# Completing a square for each off-diagonal term: the out-of-plane π electrons of thiazyl fluoride with its N–S–F angle at 75°

Thiazyl fluoride (FNS, SMILES N#SF), with its N–S–F angle set to 75°. Bond lengths in Å: N–S 1.42. We keep 4 electrons in 3 localized RHF/6-31G* orbitals, and freeze the other 28. Filled in the mean field: 1 = p(F), 2 = π(N–S). Empty: 3 = π*(N–S). Only the repulsion integrals that round to at least 10 millihartree in size are kept, and the mean field of the others is included in h.

H = Σ h_pq E_pq + ½ Σ (pq|rs) (E_pq E_rs − δ_qr E_ps), where E_pq = a†_p↑ a_q↑ + a†_p↓ a_q↓. It is defined by these rounded integrals, in units of 5 millihartree, with h_pq = h_qp and (pq|rs) = (qp|rs) = (rs|pq). Any others are zero.
h11 = −404, h22 = −309, h33 = −238, h12 = −12, h13 = −6
(11|11) = 177, (11|22) = 55, (11|33) = 53, (22|22) = 92, (22|33) = 89, (33|33) = 111
(23|23) = 25
(11|13) = 6, (33|13) = −3, (33|23) = 22

Proved bounds are rounded outwards, the gaps between them come from the printed numbers, and a number after “at most” is rounded up. Means, estimates and other approximate numbers below are rounded one at a time, so a list of them can miss its exact total in the last digit, and one that shows as zero may just be small. The bounds and gains that are used to compare choices come from unrounded coefficients, so a proof with rounded ones can differ from them. Choices that are combined are tuned again together, so their gains do not simply add.

The aim is to bound the lowest energy E with two up and two down electrons from below, by using the Cauchy–Schwarz inequality to trade every term that moves electrons for terms that only count them.

## A trial state

H is small enough to diagonalize numerically, so we use the ground state and its energy to choose a short trial state, allowing up to nine configurations and 30 determinants in all. For an upper bound, mix these configurations, where |2↑↓⟩ means a†_1↑ a†_1↓ a†_2↑ a†_3↓ acting on the vacuum, and so on:
φ1 = |220⟩
φ2 = |202⟩
φ3 = |2↑↓⟩ − |2↓↑⟩
The determinant |220⟩ has the energy −2·404 − 2·309 + 177 + 92 + 4·55 = −937. By the Slater–Condon rules, the lower triangle of ⟨φi|H + 937|φj⟩ is
φ1: 0
φ2: 25, 153
φ3: 0, 44, 178
Take ψ = 50 φ1 − 9 φ2 + 2 φ3. Then ⟨ψ|H + 937|ψ⟩ = −10979 and ⟨ψ|ψ⟩ = 2589, so E ≤ −937 − 10979/2589 ≤ −941.24.

## The terms to pay for

Write a1 = a_1↑ and b1 = a_1↓, x1 = a1†a1 and y1 = b1†b1 for their occupations, x1′ = 1 − x1, and so on. Let D be the part of H that is diagonal in these occupations. The ground state can be taken even or odd under reversing all spins. Then a term and its mirror image have the same mean, so we add their coefficients, and we average over each determinant and its mirror image. Measured from −937, D has the values
|220⟩ 0, |2↑↓⟩ 64, |↑2↓⟩ 85, |202⟩ 153, |↑↓2⟩ 173, |022⟩ 352

The amplitude of a single hop can depend on the other occupations. Wherever the hop can act, we can rewrite it by using x + x′ = 1 and the fixed numbers of electrons: the x′ add up to 1 and the y′ add up to 1. We choose the form whose pieces will be cheapest, which usually means factors that are rarely 1 in ψ:
a2†a1: −24 becomes −24 y1′ − 24 y2′ − 24 y3′
a3†a1: −12 + 12 y1 − 6 y3 becomes −18 y1′ − 6 y2′
a3†a2: 44 y3 becomes 44 y1′ + 44 y2′

The rest of H is then Σ t (X + X†), with these terms.

| term | X | t | 2t ⟨X⟩ in ψ |
| --- | --- | --- | --- |
| 1 | a2†b3†b2a3 | 25 | 0.08 |
| 2 | a3†b3†b2a2 | 25 | −8.69 |
| 3 | y1′a2†a1 | −24 | 0.00 |
| 4 | y2′a2†a1 | −24 | 0.00 |
| 5 | y3′a2†a1 | −24 | 0.00 |
| 6 | y1′a3†a1 | −18 | 0.00 |
| 7 | y2′a3†a1 | −6 | 0.00 |
| 8 | y1′a3†a2 | 44 | 0.00 |
| 9 | y2′a3†a2 | 44 | −0.61 |

## Choosing how to factor each term

If X = ±A†B, and α and β are positive with αβ ≥ t², then
α A†A + β B†B + t (X + X†) = (αA ± tB)†(αA ± tB)/α + (β − t²/α) B†B ≥ 0.
So the term can be traded for −α A†A − β B†B, which is diagonal. In a state where these two have the means p and q, the best ratio is α/β = q/p, and the trade costs 2|t| √(pq). We want the factoring with the smallest pq, among those with at most two fermion operators in each factor. To estimate p and q, use ψ, adding 0.001 to the probability of every determinant, without normalizing again, so that none is free.

Term 1, a2†b3†b2a3:
(b3a2)†(b2a3): ⟨x2y3⟩ ≈ 0.0055 and ⟨x3y2⟩ ≈ 0.0055, which costs about 0.28
−(b2†a2)†(b3†a3): ⟨x2y2′⟩ ≈ 0.0035 and ⟨x3y3′⟩ ≈ 0.0035, which costs about 0.18
(a3†a2)†(b3†b2): ⟨x2x3′⟩ ≈ 0.9702 and ⟨y2y3′⟩ ≈ 0.9702, which costs about 48.51
(b2†b3)†(a2†a3): ⟨y2′y3⟩ ≈ 0.0358 and ⟨x2′x3⟩ ≈ 0.0358, which costs about 1.79
−(a3†b3)†(a2†b2): ⟨x3′y3⟩ ≈ 0.0035 and ⟨x2′y2⟩ ≈ 0.0035, which costs about 0.18
(a3†b2†)†(a2†b3†): ⟨x3′y2′⟩ ≈ 0.0025 and ⟨x2′y3′⟩ ≈ 0.0025, which costs about 0.13
Take (a3†b2†)†(a2†b3†).

Term 2, a3†b3†b2a2:
(b3a3)†(b2a2): ⟨x3y3⟩ ≈ 0.0353 and ⟨x2y2⟩ ≈ 0.9696, which costs about 9.25
−(b2†a3)†(b3†a2): ⟨x3y2′⟩ ≈ 0.03329 and ⟨x2y3′⟩ ≈ 0.96762, which costs about 8.97
(a2†a3)†(b3†b2): ⟨x2′x3⟩ ≈ 0.0358 and ⟨y2y3′⟩ ≈ 0.9702, which costs about 9.32
(b2†b3)†(a3†a2): ⟨y2′y3⟩ ≈ 0.0358 and ⟨x2x3′⟩ ≈ 0.9702, which costs about 9.32
−(a2†b3)†(a3†b2): ⟨x2′y3⟩ ≈ 0.03329 and ⟨x3′y2⟩ ≈ 0.96762, which costs about 8.97
(a2†b2†)†(a3†b3†): ⟨x2′y2′⟩ ≈ 0.0323 and ⟨x3′y3′⟩ ≈ 0.9666, which costs about 8.83
Take (a2†b2†)†(a3†b3†).

Term 8, y1′a3†a2:
(b1†a3)†(b1†a2): ⟨x3y1′⟩ ≈ 0.002 and ⟨x2y1′⟩ ≈ 0.002, which costs about 0.18
−(a2†b1†)†(a3†b1†): ⟨x2′y1′⟩ ≈ 0.001 and ⟨x3′y1′⟩ ≈ 0.001, which costs about 0.09
(y1′)†(a3†a2): ⟨y1′⟩ ≈ 0.003 and ⟨x2x3′⟩ ≈ 0.970, which costs about 4.75
(a2†a3)†(y1′): ⟨x2′x3⟩ ≈ 0.036 and ⟨y1′⟩ ≈ 0.003, which costs about 0.91
Take −(a2†b1†)†(a3†b1†).

Term 9, y2′a3†a2:
(b2†a3)†(b2†a2): ⟨x3y2′⟩ ≈ 0.03329 and ⟨x2y2′⟩ ≈ 0.00354, which costs about 0.96
−(a2†b2†)†(a3†b2†): ⟨x2′y2′⟩ ≈ 0.03229 and ⟨x3′y2′⟩ ≈ 0.00254, which costs about 0.80
(y2′)†(a3†a2): ⟨y2′⟩ ≈ 0.03583 and ⟨x2x3′⟩ ≈ 0.97017, which costs about 16.41
(a2†a3)†(y2′): ⟨x2′x3⟩ ≈ 0.0358 and ⟨y2′⟩ ≈ 0.0358, which costs about 3.15
Take −(a2†b2†)†(a3†b2†).

## Balancing the squares

Factor the other terms by the same rule. The bound will be the lowest value of what is left of D, so no determinant may be lowered too far. Each proof is tuned with a small margin for rounding and a slight preference for small α and β, which can lower its bound a little. With the ratios that suit ψ, |2↑↓⟩ would be left at about −48.8. Shifting the ratios numerically, to make the lowest value as high as possible, gives these.

| term | t | X | α A†A | β B†B | slack in ψ |
| --- | --- | --- | --- | --- | --- |
| 1 | 25 | (a3†b2†)†(a2†b3†) | 25 x3′y2′ | 25 x2′y3′ | 0.15 |
| 2 | 25 | (a2†b2†)†(a3†b3†) | 131 x2′y2′ | 4.78 x3′y3′ | 0.02 |
| 3 | −24 | −(a1†b1†)†(a2†b1†) | 41.2 x1′y1′ | 13.99 x2′y1′ | 0.00 |
| 4 | −24 | −(a1†b2†)†(a2†b2†) | 258 x1′y2′ | 2.24 x2′y2′ | 0.07 |
| 5 | −24 | −(a1†b3†)†(a2†b3†) | 128 x1′y3′ | 4.5 x2′y3′ | 0.01 |
| 6 | −18 | −(a1†b1†)†(a3†b1†) | 33.5 x1′y1′ | 9.68 x3′y1′ | 0.00 |
| 7 | −6 | −(a1†b2†)†(a3†b2†) | 34 x1′y2′ | 1.06 x3′y2′ | 0.00 |
| 8 | 44 | −(a2†b1†)†(a3†b1†) | 47.5 x2′y1′ | 40.76 x3′y1′ | 0.00 |
| 9 | 44 | −(a2†b2†)†(a3†b2†) | 23.73 x2′y2′ | 81.6 x3′y2′ | 0.26 |

What is left of D is
|220⟩ −4.78, |2↑↓⟩ −4.58, |↑2↓⟩ −4.22, |202⟩ −3.97, |↑↓2⟩ −3.745, |022⟩ 277.3
Its lowest value gives E ≥ −937 − 4.78 = −941.78. That is at most 0.54 below the upper bound. The slacks in the table account for 0.51, and determinants that are left above the lowest for 0.03.

## Looking for better squares

No ratios can do much better with these squares, because they can't rule out a mixture of determinants with about these probabilities, each including its mirror image, in which the terms lower the energy by as much as the squares allow:
|220⟩ 0.946, |2↑↓⟩ 0.019, |↑2↓⟩ 0.00060, |202⟩ 0.034, |↑↓2⟩ 0.00054, |022⟩ 0.0000039
These are rounded, and any under 0.000001 are left out, so they may not add up to exactly 1.

A new square can help only if it rules that mixture out.
- Another factoring can help only if its pq is smaller for the mixture.
- Putting 1 = a†a + aa† between A† and B, for any spin orbital, gives factors with one more fermion operator, which lower fewer determinants.
- A square of two products lets its term lower the energy, whatever its sign in ψ. If the term doesn't really lower the energy, add a third product that cancels the other two on ψ. Its cross terms change other terms' coefficients.

For each term, we scan all the other factorings, and all the ways to insert 1 just once in its present factoring, to find which cost least for the mixture. We also scan the terms' factors for a third product that cancels well. The candidates are the most promising few of each kind, judged by their costs and by the terms' signs in ψ.

With the best unrounded ratios, the squares so far give about −941.73. Here are the candidates that the scan picks, with costs from the unrounded probabilities, and each with the rise from that when all the ratios are balanced again (computed, not proved).
1. Square a3†b2† + a2†b3† − 0.44 a2†b2† for term 1. That term's full cost for the mixture is 0.49, and it contributes 0.08 in ψ. Rise: 0.40.
2. Factor some of term 6 as (b1†a3)†(b1†a1). Its cost for the mixture goes from 0.00 to 0.01. Rise: 0.00.
3. Square a1†b2† + a3†b2† − 0.22 a2†b2† for term 7. That term's full cost for the mixture is 0.02, and it contributes 0.00 in ψ. Rise: 0.00.
4. Factor some of term 8 as (b1†a3)†(b1†a2). Its cost for the mixture goes from 0.03 to 0.03. Rise: 0.00.
We add them in turn, largest rise first, and keep up to four that each gain more than 0.03 plus 6% of the gap to the upper bound, both alone and on top of those already kept. If together they close less than 15% of that gap, we keep none.
Take candidate 1, for a bound of about −941.33.

We scan again, and try three candidates, but none raises the bound by as much as 0.01 (computed, not proved).

## The improved proof

With |A|² = A†A, subtract
25|a3†b2† + a2†b3† − 0.44 a2†b2†|², which takes 25 x3′y2′ + 25 x2′y3′ + 4.84 x2′y2′ from D
That leaves t = 0 for term 1 and t = 22 for term 9.

| term | t | X | α A†A | β B†B | slack in ψ |
| --- | --- | --- | --- | --- | --- |
| 2 | 25 | (a2†b2†)†(a3†b3†) | 143 x2′y2′ | 4.38 x3′y3′ | 0.01 |
| 3 | −24 | −(a1†b1†)†(a2†b1†) | 34.6 x1′y1′ | 16.65 x2′y1′ | 0.00 |
| 4 | −24 | −(a1†b2†)†(a2†b2†) | 283 x1′y2′ | 2.04 x2′y2′ | 0.06 |
| 5 | −24 | −(a1†b3†)†(a2†b3†) | 103 x1′y3′ | 5.6 x2′y3′ | 0.01 |
| 6 | −18 | −(a1†b1†)†(a3†b1†) | 19.7 x1′y1′ | 16.45 x3′y1′ | 0.00 |
| 7 | −6 | −(a1†b2†)†(a3†b2†) | 19.7 x1′y2′ | 1.83 x3′y2′ | 0.00 |
| 8 | 44 | −(a2†b1†)†(a3†b1†) | 33.5 x2′y1′ | 57.8 x3′y1′ | 0.00 |
| 9 | 22 | −(a2†b2†)†(a3†b2†) | 6.14 x2′y2′ | 78.9 x3′y2′ | 0.01 |

What is left of D is
|220⟩ −4.38, |2↑↓⟩ −4.165, |↑2↓⟩ −3.625, |202⟩ −3.02, |↑↓2⟩ −3.425, |022⟩ 297.7
Its lowest value gives E ≥ −937 − 4.38 = −941.38. That is at most 0.14 below the upper bound. The slacks in the table account for 0.09, the squares of three products for 0.00, and determinants that are left above the lowest for 0.04. Rounding accounts for the remaining 0.01.

## Result

So −941.38 ≤ E ≤ −941.24 is proved for this Hamiltonian. The window is 0.14 wide (about 0.70 millihartree), against the 4.24 by which the upper bound lies below the lowest determinant. Diagonalizing in floating point gives E ≈ −941.32, which isn't part of the proof.

# The same method for the out-of-plane π electrons of thiazyl fluoride with its N–S–F angle at 115°

Thiazyl fluoride (FNS, SMILES N#SF), with its N–S–F angle set to 115°. Bond lengths in Å: N–S 1.42. We keep 4 electrons in 3 localized RHF/6-31G* orbitals, and freeze the other 28. Filled in the mean field: 1 = p(F), 2 = π(N–S). Empty: 3 = π*(N–S). Only the repulsion integrals that round to at least 10 millihartree in size are kept, and the mean field of the others is included in h.

H = Σ h_pq E_pq + ½ Σ (pq|rs) (E_pq E_rs − δ_qr E_ps), where E_pq = a†_p↑ a_q↑ + a†_p↓ a_q↓. It is defined by these rounded integrals, in units of 5 millihartree, with h_pq = h_qp and (pq|rs) = (qp|rs) = (rs|pq). Any others are zero.
h11 = −396, h22 = −301, h33 = −230, h12 = −11, h13 = −11, h23 = 12
(11|11) = 174, (11|22) = 49, (11|33) = 48, (22|22) = 92, (22|33) = 90, (33|33) = 105
(13|13) = 3, (23|23) = 26
(11|12) = 3, (11|13) = 16, (11|23) = −7, (22|12) = −2, (22|13) = −4, (22|23) = 2, (33|12) = −3, (33|13) = −6, (33|23) = 19
(12|23) = −3, (13|23) = −3

The aim is to bound the lowest energy E with two up and two down electrons from below, by using the Cauchy–Schwarz inequality to trade every term that moves electrons for terms that only count them.

## A trial state

H is small enough to diagonalize numerically, so we use the ground state and its energy to choose a short trial state, allowing up to nine configurations and 30 determinants in all. For an upper bound, mix these configurations, where |↑↓2⟩ means a†_1↑ a†_2↓ a†_3↑ a†_3↓ acting on the vacuum, and so on:
φ1 = |220⟩
φ2 = |202⟩
φ3 = |↑↓2⟩ − |↓↑2⟩
φ4 = |2↑↓⟩ − |2↓↑⟩
The determinant |220⟩ has the energy −2·396 − 2·301 + 174 + 92 + 4·49 = −932. By the Slater–Condon rules, the lower triangle of ⟨φi|H + 932|φj⟩ is
φ1: 0
φ2: 26, 145
φ3: 6, −22, 352
φ4: 0, 34, −2, 180
Take ψ = 100 φ1 − 18 φ2 − 3 φ3 + 3 φ4. Then ⟨ψ|H + 932|ψ⟩ = −51444 and ⟨ψ|ψ⟩ = 10360, so E ≤ −932 − 51444/10360 ≤ −936.96.

## The terms to pay for

The ground state can be taken even or odd under reversing all spins. Then a term and its mirror image have the same mean, so we add their coefficients, and we average over each determinant and its mirror image. Measured from −932, D has the values
|220⟩ 0, |2↑↓⟩ 64, |↑2↓⟩ 96, |202⟩ 145, |↑↓2⟩ 176, |022⟩ 375

The amplitude of a single hop can depend on the other occupations. Wherever the hop can act, we can rewrite it by using x + x′ = 1 and the fixed numbers of electrons: the x′ add up to 1 and the y′ add up to 1. We choose the form whose pieces will be cheapest, which usually means factors that are rarely 1 in ψ:
a2†a1: −22 + 6 y1 − 4 y2 − 6 y3 becomes −32 y1′ − 22 y2′ − 20 y3′
a3†a1: −22 + 32 y1 − 2 x2 − 8 y2 − 12 y3 becomes −44 y1′ − 4 y2′
a3†a2: 24 − 14 x1 − 14 y1 + 4 y2 + 38 y3 becomes 52 y1′ + 34 y2′

The rest of H is then Σ t (X + X†), with these terms.

| term | X | t | 2t ⟨X⟩ in ψ |
| --- | --- | --- | --- |
| 1 | a1†b3†b2a2 | −6 | 0.00 |
| 2 | a1†b3†b1a3 | 3 | 0.00 |
| 3 | a2†b3†b2a1 | −6 | 0.01 |
| 4 | a2†b3†b1a3 | −6 | 0.00 |
| 5 | a2†b3†b2a3 | 26 | 0.05 |
| 6 | a3†b3†b1a1 | 3 | 0.00 |
| 7 | a3†b3†b1a2 | −6 | −0.35 |
| 8 | a3†b3†b2a2 | 26 | −9.03 |
| 9 | y1′a2†a1 | −32 | 0.00 |
| 10 | y2′a2†a1 | −22 | −0.23 |
| 11 | y3′a2†a1 | −20 | 0.00 |
| 12 | y1′a3†a1 | −44 | 0.00 |
| 13 | y2′a3†a1 | −4 | −0.01 |
| 14 | y1′a3†a2 | 52 | 0.00 |
| 15 | y2′a3†a2 | 34 | −0.35 |

## Choosing how to factor each term

Term 7, a3†b3†b1a2:
(b3a3)†(b1a2): ⟨x3y3⟩ ≈ 0.037 and ⟨x2y1⟩ ≈ 0.971, which costs about 2.27
−(b1†a3)†(b3†a2): ⟨x3y1′⟩ ≈ 0.00287 and ⟨x2y3′⟩ ≈ 0.96725, which costs about 0.63
(a2†a3)†(b3†b1): ⟨x2′x3⟩ ≈ 0.036 and ⟨y1y3′⟩ ≈ 0.969, which costs about 2.24
(b1†b3)†(a3†a2): ⟨y1′y3⟩ ≈ 0.00387 and ⟨x2x3′⟩ ≈ 0.96912, which costs about 0.73
−(a2†b3)†(a3†b1): ⟨x2′y3⟩ ≈ 0.034 and ⟨x3′y1⟩ ≈ 0.968, which costs about 2.18
(a2†b1†)†(a3†b3†): ⟨x2′y1′⟩ ≈ 0.0019 and ⟨x3′y3′⟩ ≈ 0.9663, which costs about 0.51
Take (a2†b1†)†(a3†b3†).

Term 8, a3†b3†b2a2:
(b3a3)†(b2a2): ⟨x3y3⟩ ≈ 0.037 and ⟨x2y2⟩ ≈ 0.969, which costs about 9.85
−(b2†a3)†(b3†a2): ⟨x3y2′⟩ ≈ 0.03414 and ⟨x2y3′⟩ ≈ 0.96725, which costs about 9.45
(a2†a3)†(b3†b2): ⟨x2′x3⟩ ≈ 0.036 and ⟨y2y3′⟩ ≈ 0.969, which costs about 9.71
(b2†b3)†(a3†a2): ⟨y2′y3⟩ ≈ 0.036 and ⟨x2x3′⟩ ≈ 0.969, which costs about 9.71
−(a2†b3)†(a3†b2): ⟨x2′y3⟩ ≈ 0.03414 and ⟨x3′y2⟩ ≈ 0.96725, which costs about 9.45
(a2†b2†)†(a3†b3†): ⟨x2′y2′⟩ ≈ 0.03227 and ⟨x3′y3′⟩ ≈ 0.96625, which costs about 9.18
Take (a2†b2†)†(a3†b3†).

Term 14, y1′a3†a2:
(b1†a3)†(b1†a2): ⟨x3y1′⟩ ≈ 0.003 and ⟨x2y1′⟩ ≈ 0.002, which costs about 0.25
−(a2†b1†)†(a3†b1†): ⟨x2′y1′⟩ ≈ 0.0019 and ⟨x3′y1′⟩ ≈ 0.0010, which costs about 0.14
(y1′)†(a3†a2): ⟨y1′⟩ ≈ 0.00387 and ⟨x2x3′⟩ ≈ 0.96912, which costs about 6.37
(a2†a3)†(y1′): ⟨x2′x3⟩ ≈ 0.0360 and ⟨y1′⟩ ≈ 0.0039, which costs about 1.23
Take −(a2†b1†)†(a3†b1†).

Term 15, y2′a3†a2:
(b2†a3)†(b2†a2): ⟨x3y2′⟩ ≈ 0.03414 and ⟨x2y2′⟩ ≈ 0.00374, which costs about 0.77
−(a2†b2†)†(a3†b2†): ⟨x2′y2′⟩ ≈ 0.0323 and ⟨x3′y2′⟩ ≈ 0.0019, which costs about 0.53
(y2′)†(a3†a2): ⟨y2′⟩ ≈ 0.036 and ⟨x2x3′⟩ ≈ 0.969, which costs about 12.70
(a2†a3)†(y2′): ⟨x2′x3⟩ ≈ 0.036 and ⟨y2′⟩ ≈ 0.036, which costs about 2.45
Take −(a2†b2†)†(a3†b2†).

## Balancing the squares

Factor the other terms by the same rule. With the ratios that suit ψ, |2↑↓⟩ would be left at about −47.2. Shifting the ratios numerically, to make the lowest value as high as possible, gives these.

| term | t | X | α A†A | β B†B | slack in ψ |
| --- | --- | --- | --- | --- | --- |
| 1 | −6 | (a2†b2†)†(a1†b3†) | 0.95 x2′y2′ | 38 x1′y3′ | 0.03 |
| 2 | 3 | (a3†b1†)†(a1†b3†) | 3 x3′y1′ | 3 x1′y3′ | 0.00 |
| 3 | −6 | (a1†b2†)†(a2†b3†) | 14.9 x1′y2′ | 2.42 x2′y3′ | 0.03 |
| 4 | −6 | (a3†b1†)†(a2†b3†) | 17.6 x3′y1′ | 2.05 x2′y3′ | 0.00 |
| 5 | 26 | (a3†b2†)†(a2†b3†) | 26 x3′y2′ | 26 x2′y3′ | 0.09 |
| 6 | 3 | (a1†b1†)†(a3†b3†) | 204 x1′y1′ | 0.05 x3′y3′ | 0.05 |
| 7 | −6 | (a2†b1†)†(a3†b3†) | 161 x2′y1′ | 0.23 x3′y3′ | 0.01 |
| 8 | 26 | (a2†b2†)†(a3†b3†) | 129 x2′y2′ | 5.25 x3′y3′ | 0.07 |
| 9 | −32 | −(a1†b1†)†(a2†b1†) | 80.9 x1′y1′ | 12.66 x2′y1′ | 0.01 |
| 10 | −22 | −(a1†b2†)†(a2†b2†) | 118 x1′y2′ | 4.11 x2′y2′ | 0.00 |
| 11 | −20 | −(a1†b3†)†(a2†b3†) | 58.7 x1′y3′ | 6.82 x2′y3′ | 0.01 |
| 12 | −44 | −(a1†b1†)†(a3†b1†) | 94.4 x1′y1′ | 20.51 x3′y1′ | 0.00 |
| 13 | −4 | −(a1†b2†)†(a3†b2†) | 9.96 x1′y2′ | 1.61 x3′y2′ | 0.00 |
| 14 | 52 | −(a2†b1†)†(a3†b1†) | 44.19 x2′y1′ | 61.2 x3′y1′ | 0.04 |
| 15 | 34 | −(a2†b2†)†(a3†b2†) | 15.69 x2′y2′ | 73.7 x3′y2′ | 0.20 |

What is left of D is
|220⟩ −5.53, |2↑↓⟩ −5.3, |↑2↓⟩ −5.005, |202⟩ −4.75, |↑↓2⟩ −4.355, |022⟩ −4.3
Its lowest value gives E ≥ −932 − 5.53 = −937.53. That is at most 0.57 below the upper bound. The slacks in the table account for 0.54, and determinants that are left above the lowest for 0.03.

## Looking for better squares

No ratios can do much better with these squares, because they can't rule out a mixture of determinants with about these probabilities, each including its mirror image, in which the terms lower the energy by as much as the squares allow:
|220⟩ 0.942, |2↑↓⟩ 0.016, |↑2↓⟩ 0.0018, |202⟩ 0.038, |↑↓2⟩ 0.0026, |022⟩ 0.00020
These are rounded, and any under 0.000001 are left out, so they may not add up to exactly 1.

With the best unrounded ratios, the squares so far give about −937.47. Here are the candidates that the scan picks, with costs from the unrounded probabilities, and each with the rise from that when all the ratios are balanced again (computed, not proved).
1. Factor some of term 3 as −(a1†b3)†(a2†b2). Its cost for the mixture goes from 0.04 to 0.04. Rise: 0.00.
2. Factor some of term 4 as −(b1†a2)†(b3†a3). Its cost for the mixture goes from 0.03 to 0.04. Rise: 0.00.
3. Square a3†b2† + a2†b3† + 2 a1†b2† for term 5. That term's full cost for the mixture is 0.41, and it contributes 0.05 in ψ. Rise: 0.00.
4. Square a1†b2† + a2†b2† + 0.15 a3†b3† for term 10. That term's full cost for the mixture is 0.31, and it contributes −0.23 in ψ. Rise: 0.00.
5. Square a2†b1† − a3†b1† + 0.17 a2†b2† for term 14. That term's full cost for the mixture is 0.11, and it contributes 0.00 in ψ. Rise: 0.10.
Take candidate 5, for a bound of about −937.37.

We scan again, and try five candidates, but none raises the bound by as much as 0.01 (computed, not proved).

## The improved proof

With |A|² = A†A, subtract
35.3|a2†b1† − a3†b1† + 0.17 a2†b2†|², which takes 35.3 x2′y1′ + 35.3 x3′y1′ + 1.02017 x2′y2′ from D
That leaves t = 0.001 for term 1, t = −15.999 for term 10 and t = 16.7 for term 14.

| term | t | X | α A†A | β B†B | slack in ψ |
| --- | --- | --- | --- | --- | --- |
| 1 | 0.001 | (a2†b2†)†(a1†b3†) | 0.01 x2′y2′ | 0.001 x1′y3′ | 0.00 |
| 2 | 3 | (a3†b1†)†(a1†b3†) | 3 x3′y1′ | 3 x1′y3′ | 0.00 |
| 3 | −6 | (a1†b2†)†(a2†b3†) | 15.9 x1′y2′ | 2.27 x2′y3′ | 0.03 |
| 4 | −6 | (a3†b1†)†(a2†b3†) | 24 x3′y1′ | 1.5 x2′y3′ | 0.00 |
| 5 | 26 | (a3†b2†)†(a2†b3†) | 26 x3′y2′ | 26 x2′y3′ | 0.09 |
| 6 | 3 | (a1†b1†)†(a3†b3†) | 227 x1′y1′ | 0.04 x3′y3′ | 0.04 |
| 7 | −6 | (a2†b1†)†(a3†b3†) | 180 x2′y1′ | 0.2 x3′y3′ | 0.00 |
| 8 | 26 | (a2†b2†)†(a3†b3†) | 131 x2′y2′ | 5.17 x3′y3′ | 0.05 |
| 9 | −32 | −(a1†b1†)†(a2†b1†) | 80.5 x1′y1′ | 12.73 x2′y1′ | 0.01 |
| 10 | −15.999 | −(a1†b2†)†(a2†b2†) | 95.5 x1′y2′ | 2.69 x2′y2′ | 0.00 |
| 11 | −20 | −(a1†b3†)†(a2†b3†) | 82.8 x1′y3′ | 4.84 x2′y3′ | 0.00 |
| 12 | −44 | −(a1†b1†)†(a3†b1†) | 71.1 x1′y1′ | 27.23 x3′y1′ | 0.00 |
| 13 | −4 | −(a1†b2†)†(a3†b2†) | 10 x1′y2′ | 1.6 x3′y2′ | 0.00 |
| 14 | 16.7 | −(a2†b1†)†(a3†b1†) | 10.73 x2′y1′ | 26 x3′y1′ | 0.01 |
| 15 | 34 | −(a2†b2†)†(a3†b2†) | 15.16 x2′y2′ | 76.3 x3′y2′ | 0.19 |

What is left of D is
|220⟩ −5.41, |2↑↓⟩ −5.255, |↑2↓⟩ −4.6655, |202⟩ −4.88017, |↑↓2⟩ −4.08, |022⟩ −3.6
Its lowest value gives E ≥ −932 − 5.41 = −937.41. That is at most 0.45 below the upper bound. The slacks in the table account for 0.42, the squares of three products for 0.00, and determinants that are left above the lowest for 0.02. Rounding accounts for the remaining 0.01.

## Result

So −937.41 ≤ E ≤ −936.96 is proved for this Hamiltonian. The window is 0.45 wide (about 2.3 millihartree), against the 4.96 by which the upper bound lies below the lowest determinant. Diagonalizing in floating point gives E ≈ −937.02, which isn't part of the proof.